Bounds on the pair-binding energy of a 10-site piece of the triangular lattice in the attractive Hubbard model

The sites, with one orbital each, lie on a triangular grid:

 1   2   3   4
   5   6   7
     8   9
      10

The 18 nearest-neighbour bonds are 1–2–3–4, 5–6–7, 8–9–10, 1–5, 2–5, 2–6, 3–6, 3–7, 4–7, 5–8, 6–8, 6–9, 7–9 and 8–10. The Hamiltonian is H = −t Σ hᵢⱼ + U Σ nᵢ↑nᵢ↓, where hᵢⱼ = Σσ (c†ᵢσ cⱼσ + h.c.) hops along a bond. Here t = 1 and U = −4, so energies are in units of t.

E(N) is the lowest energy of this finite lattice model with N electrons and any spin. We bound Δ = E(10) + E(8) − 2E(9).

Bounds are rounded outwards (lower ones down, upper ones up). Differences and percentages come from the printed numbers.

The one-electron levels are −4, −1.8794 (twice), 0, 0.3473 (twice), 1.5321 (twice) and 2 (twice), so nine free electrons leave an open shell, with one in the two orbitals at 0.3473.

energy | N = 8 | N = 9 | N = 10 | second difference
free electrons | −15.5176 | −15.1703 | −14.8230 | 0.0000
least interaction energy | −16 | −16 | −20 | −4
best determinant found (upper bounds) | −23.058 | −24.207 | −26.539 | −1.183
Lanczos vector (upper bounds) | −24.524 | −25.517 | −28.070 | −1.560

The Lanczos vectors have spins 0, 1/2 and 0. To prove Δ < 0, a lower bound on E(9) must exceed the mean of its neighbours' upper bounds, −26.297. For each N we minimize ⟨H⟩ over moments for which ⟨A†B⟩ is a positive semidefinite matrix and ⟨A†(Σnᵢ − N)⟩ = 0, averaging over the six permutations of the sites that preserve H, and verify the dual solution in interval arithmetic. For N = 9 every multiplet has a member with total Sᶻ = ½, so that is fixed too. Rung 0 draws A and B from 1, cᵢσ, nᵢ, nᵢ↑nᵢ↓, cᵢ↑cᵢ↓ and the spins Sᵢ, and each later rung adds a family, all together with adjoints, spin-rotated images and i ↔ j.

rung | added | most moments | seconds | E(8) ≥ | E(9) ≥ | E(10) ≥ | Δ ≥ | Δ ≤
0 | – | 127 | 0.2 | −31.518 | −31.171 | −34.823 | −15.307 | 9.748
1 | nᵢ↓cᵢ↑ on the 10 sites | 179 | 0.2 | −25.678 | −27.050 | −29.403 | −4.047 | 1.506
2 | c†ⱼ↓cᵢ↑cᵢ↓ on the 18 bonds | 559 | 1 | −25.547 | −26.806 | −29.160 | −3.673 | 1.018
3 | nᵢcⱼ↑ on the 18 bonds | 1167 | 4.4 | −24.917 | −26.229 | −28.509 | −2.392 | −0.136
4 | c†ᵢσ cⱼσ′ and cᵢσ cⱼσ′ on the 18 bonds | 1663 | 7.3 | −24.905 | −26.222 | −28.497 | −2.368 | −0.150
5 | c†ₖ↓cᵢ↑cᵢ↓ on the 18 pairs i, k two bonds apart | 2492 | 21 | −24.821 | −26.117 | −28.406 | −2.193 | −0.360
6 | nᵢcₖ↑ on the 18 pairs i, k two bonds apart | 3147 | 43 | −24.766 | −26.017 | −28.329 | −2.061 | −0.560

Rung 3 is the first to prove Δ < 0, so no chemical potential makes N = 9 the ground state. Moving one electron between two separate copies that hold 9 each lowers their total energy by 0.560 to 2.061. The last brackets on the three energies are 0.242, 0.500 and 0.259 wide, which makes that on Δ 1.501 wide, or 96% of the trial states' |Δ|.

Rung 5 gives these bounds when it is told less about the sector. With only the mean number fixed, it admits an equal mixture of 8 and 10 electrons, so no list of operators could prove Δ < 0.

rung 5 with | E(8) ≥ | E(9) ≥ | E(10) ≥ | Δ ≥ | Δ ≤
no condition on Sᶻ | −24.821 | −26.662 | −28.406 | −2.193 | 0.730
only ⟨Σnᵢ⟩ = N | −24.821 | −26.663 | −28.408 | −2.195 | 0.732

These are some of the last rung's uncertified moments, with the symmetry-averaged trial states' in brackets.

moment | N = 8 | N = 9 | N = 10
⟨n₁⟩ | 0.978 (0.997) | 1.193 (1.244) | 1.326 (1.341)
⟨n₂⟩ | 0.717 (0.701) | 0.762 (0.729) | 0.862 (0.857)
⟨n₆⟩ | 0.762 (0.804) | 0.847 (0.898) | 0.847 (0.837)
Σ⟨nᵢ↑nᵢ↓⟩ | 2.826 (2.785) | 3.175 (3.046) | 3.889 (3.859)

Around other electron numbers, rung 5 gives:

N | E(N) ≥ | E(N) ≤ | Δ ≥ | trial Δ | Δ ≤
5 | −17.444 | −17.156 | – | – | –
6 | −20.827 | −20.699 | 1.686 | 2.342 | 2.598
7 | −22.268 | −21.900 | −1.848 | −1.423 | −0.687
8 | −24.821 | −24.524 | 0.663 | 1.631 | 2.225
9 | −26.117 | −25.517 | −2.193 | −1.560 | −0.360
10 | −28.406 | −28.070 | 0.531 | 1.693 | 2.365
11 | −29.492 | −28.930 | −2.139 | −1.564 | −0.440
12 | −31.593 | −31.354 | 0.951 | 1.997 | 2.475
13 | −32.265 | −31.781 | – | – | –